Sharing out the kinetic energy in Be₂H₄¹¹⁺ as a piece of the body-centred cubic lattice

Nuclei 1–6, of charges 4, 1, 1, 1, 4, 1, are fixed at (0,1,1), (1,0,0), (1,2,0), (2,1,1), (2,3,1) and (3,2,2), in units of 0.6/√3. An electron in ℝ³, at distances r₁, …, r₆ from them, has H = −½Δ − 4/r₁ − 1/r₂ − 1/r₃ − 1/r₄ − 4/r₅ − 1/r₆ in atomic units. How well do fragments of fewer than 6 nuclei bound its ground energy E from below?

Bounds are rounded outwards (lower ones down, upper ones up). Gaps, and the percentages of them closed, come from the printed bounds.

The point group is C₁, and no two sites are equivalent. The distances are
site | to 1 | to 2 | to 3 | to 4 | to 5 | to 6
1 | 0 | 0.6 | 0.6 | 0.693 | 0.980 | 1.15
2 | 0.6 | 0 | 0.693 | 0.6 | 1.15 | 1.2
3 | 0.6 | 0.693 | 0 | 0.6 | 0.6 | 0.980
4 | 0.693 | 0.6 | 0.6 | 0 | 0.693 | 0.6
5 | 0.980 | 1.15 | 0.6 | 0.693 | 0 | 0.6
6 | 1.15 | 1.2 | 0.980 | 0.6 | 0.6 | 0

If H is an average of Hamiltonians with charges on fewer sites, E is at least the average of their ground energies, since H's ground state is a trial state for each of these fragments. Single atoms do best with charge 12 each and the weights 1/3, 1/12, 1/12, 1/12, 1/3 and 1/12, which gives E ≥ −72. For more sites, a search with linear programs picks weights, and charges in steps of 0.5. Beyond pairs it skips some sets of sites, favouring the most spread out. Pairs are certified in spheroidal coordinates, larger fragments by Birman–Schwinger.

With nearest-neighbour pairs:
−½Δ − 9/r₁ − 3/r₂ (sites 0.6 apart) ≥ −45.53, weight 1/3
−½Δ − 9/r₁ − 3/r₃ (sites 0.6 apart) ≥ −45.53, weight 1/9
−½Δ − 3/r₃ − 9/r₄ (sites 0.6 apart) ≥ −45.53, weight 1/9
−½Δ − 3/r₃ − 9/r₅ (sites 0.6 apart) ≥ −45.53, weight 1/9
−½Δ − 9/r₅ − 3/r₆ (sites 0.6 apart) ≥ −45.53, weight 1/3
The charges add up: (1/3)(9) + (1/9)(9) = 4 on {1}; (1/3)(3) = 1 on {2}; (1/9)(3) + (1/9)(3) + (1/9)(3) = 1 on {3}; (1/9)(9) = 1 on {4}; (1/9)(9) + (1/3)(9) = 4 on {5}; (1/3)(3) = 1 on {6}. So E ≥ −(1/3)(45.53) − (1/9)(45.53) − (1/9)(45.53) − (1/9)(45.53) − (1/3)(45.53) ≥ −45.53.

With all pairs:
−½Δ − 6/r₁ − 6/r₄ (sites 0.693 apart) ≥ −28.18, weight 1/6
−½Δ − 6/r₁ − 6/r₅ (sites 0.980 apart) ≥ −24.60, weight 1/2
−½Δ − 6/r₂ − 6/r₅ (sites 1.15 apart) ≥ −23.45, weight 1/6
−½Δ − 6/r₃ − 6/r₆ (sites 0.980 apart) ≥ −24.60, weight 1/6
The charges add up: (1/6)(6) + (1/2)(6) = 4 on {1}; (1/6)(6) = 1 on {2}; (1/6)(6) = 1 on {3}; (1/6)(6) = 1 on {4}; (1/2)(6) + (1/6)(6) = 4 on {5}; (1/6)(6) = 1 on {6}. So E ≥ −(1/6)(28.18) − (1/2)(24.60) − (1/6)(23.45) − (1/6)(24.60) ≥ −25.01.

With triples:
−½Δ − 4/r₁ − 2.5/r₂ − 4.5/r₅ (sites 0.6, 0.980, 1.15 apart) ≥ −17.58, weight 103/1759
−½Δ − 4.5/r₁ − 2.5/r₂ − 5/r₅ ≥ −20.23, weight 311/1759
−½Δ − 4/r₁ − 4.5/r₃ − 5/r₆ (sites 0.6, 1.15, 0.980 apart) ≥ −23.08, weight 230/1759
−½Δ − 4.5/r₁ − 2/r₄ − 4.5/r₅ (sites 0.693, 0.980, 0.693 apart) ≥ −18.76, weight 137/1759
−½Δ − 4.5/r₁ − 2.5/r₄ − 4.5/r₅ ≥ −19.68, weight 594/1759
−½Δ − 5/r₁ − 4.5/r₅ − 3/r₆ (sites 0.980, 1.15, 0.6 apart) ≥ −21.04, weight 203/1759
−½Δ − 4/r₂ − 4/r₃ − 4.5/r₅ (sites 0.693, 1.15, 0.6 apart) ≥ −22.60, weight 181/1759
The charges add up: (103/1759)(4) + (311/1759)(4.5) + (230/1759)(4) + (137/1759)(4.5) + (594/1759)(4.5) + (203/1759)(5) = 4 on {1}; (103/1759)(2.5) + (311/1759)(2.5) + (181/1759)(4) = 1 on {2}; (230/1759)(4.5) + (181/1759)(4) = 1 on {3}; (137/1759)(2) + (594/1759)(2.5) = 1 on {4}; (103/1759)(4.5) + (311/1759)(5) + (137/1759)(4.5) + (594/1759)(4.5) + (203/1759)(4.5) + (181/1759)(4.5) = 4 on {5}; (230/1759)(5) + (203/1759)(3) = 1 on {6}. So E ≥ −(103/1759)(17.58) − (311/1759)(20.23) − (230/1759)(23.08) − (137/1759)(18.76) − (594/1759)(19.68) − (203/1759)(21.04) − (181/1759)(22.60) ≥ −20.49.

With quadruples:
−½Δ − 4/r₁ − 2/r₂ − 2/r₄ − 4.5/r₅ (sites 0.6, 0.693, 0.980, 0.6, 1.15, 0.693 apart) ≥ −20.35, weight 1/2
−½Δ − 4/r₁ − 2/r₃ − 3.5/r₅ − 2/r₆ (sites 0.6, 0.980, 1.15, 0.6, 0.980, 0.6 apart) ≥ −18.27, weight 1/2
The charges add up: (1/2)(4) + (1/2)(4) = 4 on {1}; (1/2)(2) = 1 on {2}; (1/2)(2) = 1 on {3}; (1/2)(2) = 1 on {4}; (1/2)(4.5) + (1/2)(3.5) = 4 on {5}; (1/2)(2) = 1 on {6}. So E ≥ −(1/2)(20.35) − (1/2)(18.27) ≥ −19.31.

All 6 nuclei together, with 8 Sturmian shells each, give −19.15 ≤ E ≤ −18.93 in 2.3 s. Gaps are measured from −18.93.
fragments | site sets tried | lower | gap/(−E) | previous gap closed | added time
atoms | 6 | −72 | 280% | – | –
nearest-neighbour pairs | 7 | −45.53 | 141% | 50% | 1.1 s
all pairs | 15 | −25.01 | 32% | 77% | 0.8 s
triples | 10 | −20.49 | 8.2% | 74% | 22 s
quadruples | 7 | −19.31 | 2.0% | 76% | 75 s
About 14% of the last gap is slack in the fragments' own floors, judging by uncertified energies.

By weight, the chosen pairs are 0.961 apart, against 0.783 over all 15 pairs. Searching again without one pair takes −25.01 to −36.88 for {1,5}, −25.28 for {2,5}, −25.13 for {1,4} and −25.13 for {3,6}. The pair bound lets each fragment choose its own state, with these uncertified moments:
state | ⟨−½Δ⟩ | ⟨1/r⟩ at 1 | ⟨1/r⟩ at 2 | ⟨1/r⟩ at 3 | ⟨1/r⟩ at 4 | ⟨1/r⟩ at 5 | ⟨1/r⟩ at 6
{1,4}, charges 6, 6 | 15.7 | 3.66 | – | – | 3.66 | – | –
{1,5}, charges 6, 6 | 16.4 | 3.42 | – | – | – | 3.42 | –
{2,5}, charges 6, 6 | 17.1 | – | 3.37 | – | – | 3.37 | –
{3,6}, charges 6, 6 | 16.4 | – | – | 3.42 | – | – | 3.42
all 6 | 6.8 | 2.45 | 1.39 | 2.03 | 1.79 | 2.40 | 1.32
On average they pay 16.4 of kinetic energy for 41.4 of attraction, where the real state pays 6.8 for 25.7.